Energy bounds for the spin-½ Heisenberg chain with bonds from the substitution A → AB, B → AABB

An infinite chain has spins Sₙ of length ½ (ħ = 1). A bond of type A adds 0.75 Sₙ·Sₙ₊₁ to H, and one of type B adds Sₙ·Sₙ₊₁. The letters are those of the infinite word that A → AB, B → AABB generates. Bound the ground-state energy per site, e.

Bounds are rounded outwards (lower ones down, upper ones up). Gaps come from the printed bounds.

The word begins ABAABBABABAABBAABBABAABB. The letter counts transform by [[1, 2], [1, 2]], with leading eigenvalue 3, so A and B have frequencies 1/2 and 1/2. Counting longer words in the substituted ones gives theirs likewise. Share each term equally among the windows of three spins that hold it. H is the sum of the windows' operators, so e is at least the mean of their lowest levels.

bonds | frequency | operator | lowest level
AA | 1/6 | 0.375 S₁·S₂ + 0.375 S₂·S₃ | −0.375
AB | 1/3 | 0.375 S₁·S₂ + 0.5 S₂·S₃ | −(7 + 2√13)/32 ≈ −0.4441
BA | 1/3 | 0.5 S₁·S₂ + 0.375 S₂·S₃ | −(7 + 2√13)/32 ≈ −0.4441
BB | 1/6 | 0.5 S₁·S₂ + 0.5 S₂·S₃ | −0.5

So e ≥ −0.4419.

On five spins equal shares give −0.4256. Shares may depend on the word, if they still add up along the chain. These optimized and rounded ones do better:

bonds | frequency | operator | lowest level
AABB | 1/6 | 0.2 S₁·S₂ + 0.4 S₂·S₃ + 0.45 S₃·S₄ + 0.25 S₄·S₅ | −0.6077
ABAA | 1/9 | 0.3 S₁·S₂ + 0.75 S₂·S₃ + 0.55 S₃·S₄ + 0.25 S₄·S₅ | −0.8720
ABAB | 1/18 | 0.3 S₁·S₂ + 0.75 S₂·S₃ + 0.45 S₃·S₄ + 0.25 S₄·S₅ | −0.8378
ABBA | 1/6 | 0.1 S₁·S₂ + 0.25 S₂·S₃ + 0.25 S₃·S₄ + 0.1 S₄·S₅ | −0.3276
BAAB | 1/6 | 0 | 0
BABA | 1/6 | 0 | 0
BBAA | 1/18 | 0.3 S₁·S₂ + 0.5 S₂·S₃ + 0.45 S₃·S₄ + 0.25 S₄·S₅ | −0.7017
BBAB | 1/9 | 0.3 S₁·S₂ + 0.5 S₂·S₃ + 0.35 S₃·S₄ + 0.25 S₄·S₅ | −0.6611

So e ≥ −0.4118.

From above, cut the chain into blocks in symmetrized ground states, so that cut bonds average to zero. For example, open blocks have ground energies −0.563 for A, −0.750 for B, −1.385 for AAB, −1.286 for ABA, −1.448 for ABB and −1.563 for BAB. Optimized cuts give e ≤ −0.343 for blocks of up to 2 spins, −0.369 for 4, −0.378 for 6, −0.381 for 8, −0.384 for 10, −0.386 for 12 and −0.387 for 14. With up to six, the main blocks are ABBAB (66% of the spins) and BAABB (33%). After 6 substitutions A and B become blocks of 486 and 972 spins that tile the chain with the frequencies of A and B. On them, matrix-product states of bond dimension 16 have energies of at most −191.10 and −382.57, so the mean energy over the mean length gives e ≤ −0.3934.

In the optimized lower bounds below, each window may pass to the next any operator on their common spins, which can beat the shares printed above. A gap is the distance to −0.3934, as a fraction of |e| ≈ 0.3934.

spins | words | equal shares | gap | optimized | gap | time
3 | 4 | −0.4419 | 12% | −0.4419 | 12% | 0.1 s
4 | 6 | −0.474 | 20% | −0.440 | 12% | 0.2 s
5 | 8 | −0.4256 | 8.2% | −0.4116 | 4.6% | 0.5 s
6 | 10 | −0.439 | 12% | −0.4115 | 4.6% | 0.8 s
7 | 12 | −0.418 | 6.3% | −0.4025 | 2.3% | 2 s
8 | 14 | −0.425 | 8.0% | −0.4024 | 2.3% | 7 s

Hence −0.4024 ≤ e ≤ −0.3934. The lower bound comes from the optimized windows of eight spins in this table, by a separate certificate that is not printed.